Ising model on the stretched triangular lattice, with J₁, J₂, J₃, J₅, J₆ and J₇

The infinite stretched triangular lattice consists of the integer points (x, y) with x + y even, with metric R² = x² + 5y². Each site has a spin σ = ±1, and H = Σ J σᵢσⱼ, counting each pair once, with couplings labelled by symmetry class.

class | R² | example | pairs per site
1 | 4 | (0,0) to (2,0) | 1
2 | 6 | (0,0) to (1,1) | 2
3 | 14 | (0,0) to (3,1) | 2
5 | 20 | (0,0) to (0,2) | 1
6 | 24 | (0,0) to (2,2) | 2
7 | 30 | (0,0) to (5,1) | 2

Bound the ground-state energy per site, E₀, for (J₁, J₂, J₃, J₅, J₆, J₇) = (3, −3, 2, 1, 2, −1), (4, −1, 2, −1, −1, 1), (5, −3, 1, −2, −2, 2), (3, 2, 1, 1, 1, −1) and (3, −2, −1, 1, 1, 1).

With spatial averages C = ⟨σᵢσⱼ⟩, the energy per site is E = J₁C₁ + 2J₂C₂ + 2J₃C₃ + J₅C₅ + 2J₆C₆ + 2J₇C₇. An inequality that holds in every state of a small cluster can be averaged over all the cluster's symmetry images. That makes it a linear constraint on these moments in any configuration, periodic or not. Below, a, b, c, … are the values on a cluster's sites, in order, and brackets give the classes of their pairs. Each step adds a constraint that the last optimum violates, and minimizes E again. The steps were picked from a wider search, with the final certificate known.

For (3, −3, 2, 1, 2, −1), E = 3C₁ − 6C₂ + 4C₃ + C₅ + 4C₆ − 2C₇. Term by term, E ≥ −20 at the moments (C₁, C₂, C₃, C₅, C₆, C₇) = (−1, 1, −1, −1, −1, 1).
On the straight row a (0,0), b (1,1), c (2,2) [ab, bc in class 2; ac in 6], ⟨(a−b+c)²⟩ = 3 − 4C₂ + 2C₆ ≥ 1, as the sum is odd, so L₁ = 1 − 2C₂ + C₆ ≥ 0. It was −2 at the last optimum; now linear programming gives E ≥ −14 at (−1, 0, −1, −1, −1, 1).
On the triangle a (0,0), b (5,1), c (0,2) [ac in 5; ab, bc in 7], (a−b+c)² ≥ 1 gives L₂ = 1 + C₅ − 2C₇ ≥ 0. It was −2; now E ≥ −12 at (−1, 0, −1, −1, −1, 0).
On (1,−1), (0,0), (3,1) [ab in 2; bc in 3; ac in 6], (a+b+c)² ≥ 1 gives L₃ = 1 + C₂ + C₃ + C₆ ≥ 0. It was −1; now E ≥ −34/3 at (−1, 1/3, −1, −1, −1/3, 0).
On (0,0), (2,0), (1,1) [ab in 1; ac, bc in 2], (a+b−c)² ≥ 1 gives L₄ = 1 + C₁ − 2C₂ ≥ 0. It was −2/3; now E ≥ −28/3 at (−1/3, 1/3, −1, −1, −1/3, 0).
On (0,0), (3,1), (0,2) [ab, bc in 3; ac in 5], (a+b+c)² ≥ 1 gives L₅ = 1 + 2C₃ + C₅ ≥ 0. It was −2, but (−1/3, 1/3, −1, 1, −1/3, 1) still reaches −28/3.
On (0,0), (2,0), (−3,1) [ab in 1; ac in 3; bc in 7], (a−b+c)² ≥ 1 gives L₆ = 1 − C₁ + C₃ − C₇ ≥ 0. It was −2/3; now E ≥ −9 at (−1/2, 1/4, −3/4, 1/2, −1/2, 3/4).
The certificate is E + 9 = L₁ + (3/4)L₂ + 3L₃ + (7/2)L₄ + (1/4)L₅ + (1/2)L₆, in which no term is negative. From above, a search of periodic cells suggests σ = −1 only where 3x − y ≡ 0, 2, 4, 6 mod 16 (8-site cell). Per cell 6 of 8, 6 of 16, 14 of 16, 2 of 8, 12 of 16 and 2 of 16 pairs are antiparallel, which matches the optimum, so E₀ = −9.
Relative to the ordering energy (a uniformly random configuration’s energy minus this one’s), 9, the gap went 122%, 56%, 33%, 26%, 3.7%, 3.7%, 0, and dropping one constraint reopens it to 11% (L₁), 11% (L₂), 33% (L₃), 26% (L₄), 3.7% (L₅) or 3.7% (L₆). For general couplings the multipliers are (J₅ + 2J₆ + J₇ − J₁ − J₂ − J₃)/2 on L₁, (J₁ + J₂ − 3J₃ + 3J₅ + 2J₆ − 5J₇)/8 on L₂, (J₁ + J₂ + J₃ − J₅ + 2J₆ − J₇)/2 on L₃, (3J₁ − J₂ + 3J₃ − 3J₅ − 2J₆ − 3J₇)/4 on L₄, (3J₃ + 5J₅ + 5J₇ − J₁ − J₂ − 2J₆)/8 on L₅ and (3J₃ − J₁ − J₂ − 3J₅ − 2J₆ − 3J₇)/4 on L₆. Varying J₃ alone, the proof holds for 4/3 ≤ J₃ ≤ 4. Below 4/3 the structure is beaten by σ = −1 only where 5x − y ≡ 0, 2, 4, 6, 8, 10 mod 24 (12-site cell), with moments (−2/3, 1/6, −1/2, 2/3, −2/3, 5/6). Above 4 it is beaten by σ = −1 only where x ≡ 0, 1, 2 mod 6 (6-site cell), with moments (−1/3, 1/3, −1, 1, −1/3, 1/3).

For (4, −1, 2, −1, −1, 1), E = 4C₁ − 2C₂ + 4C₃ − C₅ − 2C₆ + 2C₇. With L₁ to L₆, E ≥ −13 at (−1, 0, −1, 1, 1, −1).
On the sites of L₃, (b+c−a)² ≥ 1 gives L₇ = 1 − C₂ + C₃ − C₆ ≥ 0. It was −1; now E ≥ −11 at (−1, 0, −1, 1, 0, −1).
On the sites of L₆, (a+b+c)² ≥ 1 gives L₈ = 1 + C₁ + C₃ + C₇ ≥ 0. It was −2; now E ≥ −7 at (−1, 0, −1, 1, 0, 1).
On (0,0), (2,0), (0,2) [ab in 1; ac in 5; bc in 6], (a+b−c)² ≥ 1 gives L₉ = 1 + C₁ − C₅ − C₆ ≥ 0. It was −1; now E ≥ −17/3 at (−1/3, 1/3, −1, 1, −1/3, 1/3).
The certificate is E + 17/3 = (2/3)L₄ + (1/3)L₅ + (2/3)L₇ + 2L₈ + (4/3)L₉ + (2/3)(1 + C₃). Take σ = −1 only where x ≡ 0, 1, 2 mod 6 (6-site cell). Per cell 4 of 6, 4 of 12, 12 of 12, 0 of 6, 8 of 12 and 4 of 12 pairs are antiparallel, which matches the optimum, so E₀ = −17/3.
Relative to the ordering energy, 17/3, the gap went 129%, 94%, 24%, 0, and dropping one constraint reopens it to 5.9% (L₄), 3.4% (L₅), 24% (L₇), 47% (L₈) or 24% (L₉). As C₁ = −1/3 + (1/3)L₄ + (2/3)L₅ − (2/3)L₇ + (2/3)L₉ − (2/3)(1 + C₃), any configuration within ε of E₀ has −1/3 − ε ≤ C₁ ≤ −1/3 + 2ε.

For (5, −3, 1, −2, −2, 2), E = 5C₁ − 6C₂ + 2C₃ − 2C₅ − 4C₆ + 4C₇. With L₁ to L₉, E ≥ −31/3 at (−1/3, 1/3, 1/3, −1/3, 1, −1).
On the sites of L₂, (a+b+c)² ≥ 1 gives L₁₀ = 1 + C₅ + 2C₇ ≥ 0. It was −4/3; now E ≥ −49/5 at (1/5, 3/5, −1/5, 1, 1/5, −1).
The certificate is E + 49/5 = (11/5)L₄ + (8/5)L₇ + (2/5)L₈ + (12/5)L₉ + (2/5)L₁₀ + (14/5)(1 + C₇). Take σ = −1 only where x ≡ 0, 1, 2, 3, 4 mod 10 (10-site cell). Per cell 4 of 10, 4 of 20, 12 of 20, 0 of 10, 8 of 20 and 20 of 20 pairs are antiparallel, which matches the optimum, so E₀ = −49/5.
Relative to the ordering energy, 49/5, the gap went 5.4%, 0, and dropping one constraint reopens it to 12% (L₄), 33% (L₇), 5.4% (L₈), 33% (L₉) or 5.4% (L₁₀). The simpler choice of σ = −1 only where x − y ≡ 0 mod 4 (2-site cell) has moments (−1, 0, 0, −1, 1, 0), so the certificate's nonzero term is 1 + C₇ = 1, and it lies (14/5)·1 = 14/5 above the lower bound.

For (3, 2, 1, 1, 1, −1), E = 3C₁ + 4C₂ + 2C₃ + C₅ + 2C₆ − 2C₇. With L₁ to L₁₀, E ≥ −8 at (−1, −1, −1/3, −1/3, 1/3, 1/3).
On (−2,0), (0,0), (1,1) [ab in 1; bc in 2; ac in 3], (a+b+c)² ≥ 1 gives L₁₁ = 1 + C₁ + C₂ + C₃ ≥ 0. It was −4/3, but (−1, −1, 1, −1, −1, 0) still reaches −8.
On the sites of L₁, (a+b+c)² ≥ 1 gives L₁₂ = 1 + 2C₂ + C₆ ≥ 0. It was −2; now E ≥ −6 at (−1, 0, 0, −1, −1, 0).
On the sites of L₉, (a+b+c)² ≥ 1 gives L₁₃ = 1 + C₁ + C₅ + C₆ ≥ 0. It was −2, but (−1, 0, 0, 1, −1, 1) still reaches −6.
On the sites of L₆, (a+b−c)² ≥ 1 gives L₁₄ = 1 + C₁ − C₃ − C₇ ≥ 0. It was −1; now E ≥ −26/5 at (−3/5, −1/5, −1/5, 1/5, −3/5, 3/5).
On a (0,0), b (2,0), c (1,1), d (3,1), e (0,2) [ab, cd in 1; ac, bc, bd, ce in 2; ad, de in 3; ae in 5; be in 6], ⟨(a+b+c+d+e)²⟩ = 5 + 4C₁ + 8C₂ + 4C₃ + 2C₅ + 2C₆ ≥ 1, so L₁₅ = 2 + 2C₁ + 4C₂ + 2C₃ + C₅ + C₆ ≥ 0. It was −4/5; now E ≥ −34/7 at (−5/7, 1/7, −3/7, 3/7, −5/7, 5/7).
On a (0,0), b (2,0), c (−3,1), d (0,2), e (2,2) [ab, de in 1; ac, cd in 3; ad, be in 5; ae, bd in 6; bc, ce in 7], ⟨(a+b−c+d+e)²⟩ = 5 + 4C₁ − 4C₃ + 4C₅ + 4C₆ − 4C₇ ≥ 1, so L₁₆ = 1 + C₁ − C₃ + C₅ + C₆ − C₇ ≥ 0. It was −2/7; now E ≥ −24/5 at (−3/5, 0, −2/5, 3/5, −3/5, 4/5).
On (−4,0), (0,0), (1,1) [bc in 2; ab in a further class 4, with R² = 16; ac in 7], (b+c−a)² ≥ 1 gives 1 + C₂ − C₇ − C₄ ≥ 0. On a (−2,0), b (0,0), c (2,0), d (−1,1), e (1,1) [ab, bc, de in 1; ad, bd, be, ce in 2; ae, cd in 3; ac in 4], ⟨(a+b+c+d+e)²⟩ = 5 + 6C₁ + 8C₂ + 4C₃ + 2C₄ ≥ 1, so 2 + 3C₁ + 4C₂ + 2C₃ + C₄ ≥ 0. Adding these two cancels C₄ and leaves L₁₇ = 3 + 3C₁ + 5C₂ + 2C₃ − C₇ ≥ 0. It was −2/5; now E ≥ −14/3 at (−2/3, 1/6, −1/2, 2/3, −2/3, 5/6).
The certificate is E + 14/3 = (1/3)L₂ + (4/3)L₃ + L₁₁ + (1/3)L₁₄ + (2/3)L₁₆ + (1/3)L₁₇. Take σ = −1 only where 5x − y ≡ 0, 2, 4, 6, 8, 10 mod 24 (12-site cell). Per cell 10 of 12, 10 of 24, 18 of 24, 2 of 12, 20 of 24 and 2 of 24 pairs are antiparallel, which matches the optimum, so E₀ = −14/3.
Relative to the ordering energy, 14/3, the gap went 71%, 71%, 29%, 29%, 11%, 4.1%, 2.9%, 0, and dropping one constraint reopens it to 2.9% (L₂), 9.8% (L₃), 4.1% (L₁₆) or 2.9% (L₁₇). Dropping just L₁₁ or L₁₄ costs nothing. For general couplings the multipliers are (3J₃ + J₅ − J₁ − J₂ − 2J₆ − 5J₇)/6 on L₂, (3J₃ + 10J₆ − J₁ − J₂ − 5J₅ − 5J₇)/6 on L₃, J₁ − 2J₂ + 2J₃ on L₁₁, (J₁ − 2J₂ − 4J₅ + 2J₆ − 4J₇)/3 on L₁₄, (J₁ + J₂ − 3J₃ + 5J₅ + 2J₆ + 5J₇)/6 on L₁₆ and (5J₂ + J₅ + J₇ − J₁ − 3J₃ − 2J₆)/6 on L₁₇. Varying J₅ alone, the proof holds for 1/5 ≤ J₅ ≤ 5/4. Below 1/5 the structure is beaten by σ = −1 only where x ≡ 0, 1 mod 5 (5-site cell), with moments (−3/5, 1/5, −3/5, 1, −3/5, 1).

For (3, −2, −1, 1, 1, 1), E = 3C₁ − 4C₂ − 2C₃ + C₅ + 2C₆ + 2C₇. With L₁ to L₁₇, E ≥ −8 at (−1, 0, 1, 1, −1, −1).
On the sites of L₁₁, (a+b−c)² ≥ 1 gives L₁₈ = 1 + C₁ − C₂ − C₃ ≥ 0. It was −1; now E ≥ −28/5 at (−3/5, 0, 2/5, 3/5, −1, −4/5).
On (0,0), (−3,1), (2,2) [ab in 3; ac in 6; bc in 7], (a+b+c)² ≥ 1 gives L₁₉ = 1 + C₃ + C₆ + C₇ ≥ 0. It was −2/5; now E ≥ −16/3 at (−1/3, 0, 2/3, 1/3, −1, −2/3).
On the sites of L₃, (a−b+c)² ≥ 1 gives L₂₀ = 1 − C₂ − C₃ + C₆ ≥ 0. It was −2/3; now E ≥ −26/5 at (−3/5, 1/5, 1/5, 1/5, −3/5, −3/5).
On the sites of L₁₅, ⟨(a+b−c−d+e)²⟩ = 5 + 4C₁ − 8C₂ − 4C₃ + 2C₅ + 2C₆ ≥ 1, so L₂₁ = 2 + 2C₁ − 4C₂ − 2C₃ + C₅ + C₆ ≥ 0. It was −4/5; now E ≥ −34/7 at (−5/7, −1/7, 3/7, 3/7, −5/7, −5/7).
On the sites of L₁₆, ⟨(a+b+c+d+e)²⟩ = 5 + 4C₁ + 4C₃ + 4C₅ + 4C₆ + 4C₇ ≥ 1, so L₂₂ = 1 + C₁ + C₃ + C₅ + C₆ + C₇ ≥ 0. It was −2/7; now E ≥ −24/5 at (−3/5, 0, 2/5, 3/5, −3/5, −4/5).
On (−4,0), (0,0), (1,1) [bc in 2; ab in 4; ac in 7], (a−b+c)² ≥ 1 gives 1 − C₂ + C₇ − C₄ ≥ 0. On a (1,−1), b (0,0), c (2,0), d (−1,1), e (3,1) [bc in 1; ab, ac, bd, ce in 2; be, cd in 3; de in 4; ad, ae in 6], ⟨(a−b−c+d+e)²⟩ = 5 + 2C₁ − 8C₂ − 4C₃ + 4C₆ + 2C₄ ≥ 1, so 2 + C₁ − 4C₂ − 2C₃ + 2C₆ + C₄ ≥ 0. Adding these two cancels C₄ and leaves L₂₃ = 3 + C₁ − 5C₂ − 2C₃ + 2C₆ + C₇ ≥ 0. It was −2/5; now E ≥ −14/3 at (−2/3, −1/6, 1/2, 2/3, −2/3, −5/6).
The certificate is E + 14/3 = (1/3)L₁₀ + 2L₁₈ + (1/3)L₁₉ + (1/3)L₂₀ + (2/3)L₂₂ + (1/3)L₂₃. Take σ = −1 only where 7x − y ≡ 0, 2, 4, 6, 8, 10 mod 24 (12-site cell). Per cell 10 of 12, 14 of 24, 6 of 24, 2 of 12, 20 of 24 and 22 of 24 pairs are antiparallel, which matches the optimum, so E₀ = −14/3.
Relative to the ordering energy, 14/3, the gap went 71%, 20%, 14%, 11%, 4.1%, 2.9%, 0, and dropping one constraint reopens it to 4.1% (L₁₀), 8.8% (L₁₈), 4.1% (L₂₂) or 2.9% (L₂₃). Dropping just L₁₉ or L₂₀ costs nothing. The simpler choice of σ = −1 only where x ≡ 0, 1, 3, 4, 7 mod 10 (10-site cell) has moments (−3/5, −1/5, 3/5, 1, −3/5, −1), so the certificate's nonzero term is L₂₂ = 2/5, and it lies (2/3)·(2/5) = 4/15 above the lower bound.

The searches whose results were kept took 0.8 s.